Bounds on ground-state correlations in the Kondo lattice model on the two-leg ladder at n = 5/6

Spin-½ electrons move on an infinite one-dimensional lattice with sites A and B in each cell. Each site i also has a localized spin ½, labelled i′. Each cell's bonds, with the far end's cell offset in brackets, are of two types:
  α (legs): A–A(1), B–B(1), with t = 1
  β (rungs): A–B, with t = 1.5
Each site has three bonds.

  H = −Σ_bonds t T_ij + Σ_sites J_K S_i·S_i′,

with T_ij = Σ_σ (c†_iσ c_jσ + h.c.), n_i = n_i↑ + n_i↓ and S_i the spin at i. Here J_K = 1.5. There are n = 5/6 electrons per site, or 5/3 per cell, and e is the ground-state energy per site. What can be proved about ⟨S(A0)·S(A0′)⟩ and ⟨T(A0,A1)⟩ and about other local means, in any ground state averaged over the translations and point symmetries of H? Sites are named by position, so B1 is site B of cell 1.

Bounds and proved ranges are rounded outwards (lower ends down, upper ends up), and a tiny safety margin can shift even round values. Percentages and ratios come from the printed numbers.

Averaging also over spin rotations changes none of the means bounded here. The state's expectation values (moments) have the given density, and obey four more kinds of constraint. Minimizing and maximizing a mean over all symmetric moments that do so is a semidefinite program, whose dual certifies the range.

Positivity: ⟨O†O⟩ ≥ 0 for every O on one bond, and for all linear combinations of the following. Operators are taken from windows: those of radius 0 to 4, counted in bonds, around the site A0 hold 1, 4, 8, 12 and 16 sites. The largest supplies c_i; {b_i, S_i′ c_i}. That of radius 1 supplies S_i; {n_i, n_i², S_i S_i′}; c_i c_i; c†_i c_j; c_i c_j; ñ_i c_j; S_i c_j; c†_i c_j c_j; S_i S_j; ñ_i c_l. Here a pair i, j is a bond; l is two bonds from i; ñ_i = n_i − 1; b_iσ = (2n_i,−σ − 1)c_iσ. Adjoints and all spin components are included, and an index may be primed. These involve 773 moments and give e ≥ −1.9460.

Energy: a ground state lies below every trial state. Uncorrelated sites, filled at random so as to minimize just the on-site terms, have energy −0.9375. A Fermi sea among frozen local spins (hardly any net spin) gives e ≤ −1.6730. Matrix-product states of bond dimension 16, 40 and 100 give e ≤ −1.7900, −1.8378 and −1.8514. So the moments' energy is held below −1.8514.

Stationarity: ⟨[H, O]⟩ = 0 for every number-conserving O. A search among O of low degree gave 23 independent equations with no new moments, raising the bound to −1.9447.

Stability: the state is a ground state of H − μN for some chemical potential μ, so ⟨O†[H − μN, O]⟩ ≥ 0. This is imposed for linear combinations of one-site operators from the window of radius 1. Since μ is unknown, they have to conserve N. For Hermitian O it is the sum rule ⟨[O, [H, O]]⟩ ≥ 0, and with d_i = n_i↑ n_i↓ and X_ij = Σ_σ (c†_iσ c_jσ + h.c.) n_i,−σ:
  O = n(A0) gives 1.5⟨T(A0,B0)⟩ + 2⟨T(A0,A1)⟩ ≥ 0;
  O = d(A0) gives 1.5⟨X(A0,B0)⟩ + 2⟨X(A0,A1)⟩ ≥ 0;
  O = Sᶻ(A0) gives −⟨S(A0)·S(A0′)⟩ + 0.375⟨T(A0,B0)⟩ + 0.5⟨T(A0,A1)⟩ ≥ 0.

The table has the proved ranges as constraints are added, and then as some are weakened again.
constraints | ⟨S(A0)·S(A0′)⟩ | ⟨T(A0,A1)⟩ | seconds
single bonds and energy | −0.598 to 0.180 | 0.304 to 1.667 | 0.1
positivity and energy | −0.501 to −0.174 | 0.336 to 0.968 | 4
+ stationarity | −0.454 to −0.186 | 0.368 to 0.913 | 4
+ stability | −0.454 to −0.186 | 0.368 to 0.913 | 4
all four, with the mean-field ceiling −1.6730 | −0.511 to −0.062 | 0.140 to 1.114 | 4
no energy ceiling | −0.538 to 0.001 | −0.001 to 1.197 | 4
no energy ceiling and no stability | −0.551 to 0.209 | −1.247 to 1.246 | 3
For ⟨S(A0)·S(A0′)⟩, stationarity narrows the range by 18%. With no ceiling it is 2.0 times as wide, and there stability cuts 29% of the range. For ⟨T(A0,A1)⟩, stationarity narrows the range by 14%. With no ceiling it is 2.2 times as wide, and there stability cuts 52% of the range.

With all constraints, and P_ij = c†_i↑ c†_i↓ c_j↓ c_j↑ + h.c., the proved ranges are these, beside uncertified values.
mean | bonds apart | proved range | best trial state | mean field
⟨d(A0)⟩ | 0 | 0.061 to 0.173 | 0.112 | 0.159
⟨T(A0,A1)⟩ | 1 | 0.368 to 0.913 | 0.579 | 0.726
⟨T(A0,B0)⟩ | 1 | 0.616 to 1.353 | 1.027 | 1.141
⟨T(B0,A1)⟩ | 2 | −0.041 to 0.345 | 0.171 | 0.256
⟨S(A0)·S(A0′)⟩ | 0 | −0.454 to −0.186 | −0.334 | −0.061
⟨S(A0)·S(B0)⟩ | 1 | −0.252 to 0.031 | −0.114 | −0.137
⟨S(A0′)·S(A1′)⟩ | 1 | −0.464 to 0.241 | −0.023 | −0.250
⟨S(A0′)·S(B0′)⟩ | 1 | −0.638 to 0.239 | −0.143 | −0.250
⟨S(A0)·S(A1)⟩ | 1 | −0.183 to 0.073 | −0.035 | −0.064
⟨S(A0)·S(A2)⟩ | 2 | −0.357 to 0.250 | −0.002 | 0.014
⟨S(B0)·S(A1)⟩ | 2 | −0.282 to 0.250 | 0.008 | 0.009
⟨S(B0′)·S(A1′)⟩ | 2 | −0.659 to 0.250 | −0.021 | 0.250
⟨n(A0) n(B0)⟩ | 1 | 0.368 to 0.755 | 0.541 | 0.532
⟨n(A0) n(A1)⟩ | 1 | 0.449 to 0.811 | 0.639 | 0.629
⟨n(A0) n(A2)⟩ | 2 | 0.464 to 0.925 | 0.686 | 0.694
⟨P(A0,A1)⟩ | 1 | −0.098 to 0.199 | 0.039 | 0.066

The sign of the spin correlation is antiferromagnetic for ⟨S(A0)·S(A0′)⟩, and left open for ⟨S(A0)·S(B0)⟩, ⟨S(A0′)·S(A1′)⟩, ⟨S(A0′)·S(B0′)⟩, ⟨S(A0)·S(A1)⟩, ⟨S(A0)·S(A2)⟩, ⟨S(B0)·S(A1)⟩ and ⟨S(B0′)·S(A1′)⟩. The ranges exclude the mean-field value of ⟨S(A0)·S(A0′)⟩. The energy itself is known to 10% of the 0.9139 gained over the uncorrelated sites: −1.9447 ≤ e ≤ −1.8514.